Proving the ground-state spin of a triangular bipyramid as a hopping varies

The five sites have one orbital each, and the nine bonds are 1–2–3–4, 1–3, 1–4, 1–5, 2–4, 2–5 and 3–5. The Hamiltonian is H = −t Σ hᵢⱼ + U Σ nᵢ↑nᵢ↓ + V Σ (nᵢ − 1)(nⱼ − 1), where hᵢⱼ = Σσ (c†ᵢσ cⱼσ + h.c.) hops along a bond. Here t = −1, U = 8 and V = 1.5 on the bonds, so energies are in units of |t|.

Let H(λ) be this Hamiltonian with the hopping on 1–4, 1–5, 2–4 and 2–5 multiplied by λ. E(S) is the finite model's lowest energy with six electrons and total spin S. Which spin is lowest at each point of 0.4 ≤ λ ≤ 1?

Lower bounds are rounded down, intervals where the spin is proved are rounded inwards, and those that contain a crossing outwards. Percentages come from the printed intervals.

Values on a grid prove nothing in between, but each E is a minimum of functions linear in λ, and so is concave. It therefore lies above the chord through any two lower bounds, between their points, and below the straight line ⟨H(λ)⟩ of any one trial state, whose slope is that state's hopping energy on the scaled bonds per unit λ. The lower bounds below come from verified Cholesky factorizations (the numbers of multiplets are 50 for S = 0 and 45 for S = 1; 0.09 s in all), and the lines from the lowest state at each point, rounded upwards.

λ | E(0) ≥ | line above E(0) | E(1) ≥ | line above E(1) | other spins ≥
0.4 | 4.6404 | 4.6308 + 0.0243λ | 4.5600 | 4.6422 − 0.2051λ | 6.4742
0.6 | 4.6065 | 4.8304 − 0.3729λ | 4.5021 | 4.7313 − 0.3819λ | 6.5671
0.7 | 4.4981 | 5.9151 − 2.0242λ | 4.4576 | 4.8236 − 0.5228λ | 6.5856
0.728 | 4.4411 | 5.9316 − 2.0473λ | 4.4421 | 4.8675 − 0.5842λ | 6.5848
0.8 | 4.2915 | 5.9759 − 2.1052λ | 4.3915 | 5.0792 − 0.8595λ | 6.5652
1 | 3.8552 | 6.4696 − 2.6142λ | 4.0281 | 6.283 − 2.2548λ | 6.3542

The lines above E(0) from λ = 0.8 and 1 meet at λ ≈ 0.96994, at a height of 3.9340. The nearest rival chord, under E(1), is at 4.0827 there and clears both ends too, so S = 0 on that whole interval. Between λ = 0.7 and 0.728, the chord under E(0) minus the line 4.8236 − 0.5228λ above E(1) goes from 0.04046 to −0.0019016, which gives S = 1 from 0.7 up to 0.726. Between λ = 0.8 and 0.728, the chord under E(1) minus the line 5.9759 − 2.1052λ above E(0) goes from 0.09976 to −0.0012144, which gives S = 0 from 0.8 down to 0.729. The points were chosen one at a time, each near the middle of a long stretch that was still open. Using every interval's chords and the lines from its two ends, they decide this much:

point added | proved | share of the range left open
0.4 and 1 | S = 1 on (0.4, 0.472); S = 0 on (0.901, 1) | 72%
0.6 | S = 1 on (0.4, 0.669); S = 0 on (0.88, 1) | 35%
0.8 | S = 1 on (0.4, 0.687); S = 0 on (0.736, 1) | 8.2%
0.7 | S = 1 on (0.4, 0.726); S = 0 on (0.73, 1) | 0.67%
0.728 | S = 1 on (0.4, 0.72724); S = 0 on (0.72738, 1) | 0.023%

The triplet and the singlet cross somewhere in 0.72724 ≤ λ ≤ 0.72738. At λ = 0.728 their lines' slopes are −0.5842 and −2.0473, so raising λ favours the singlet.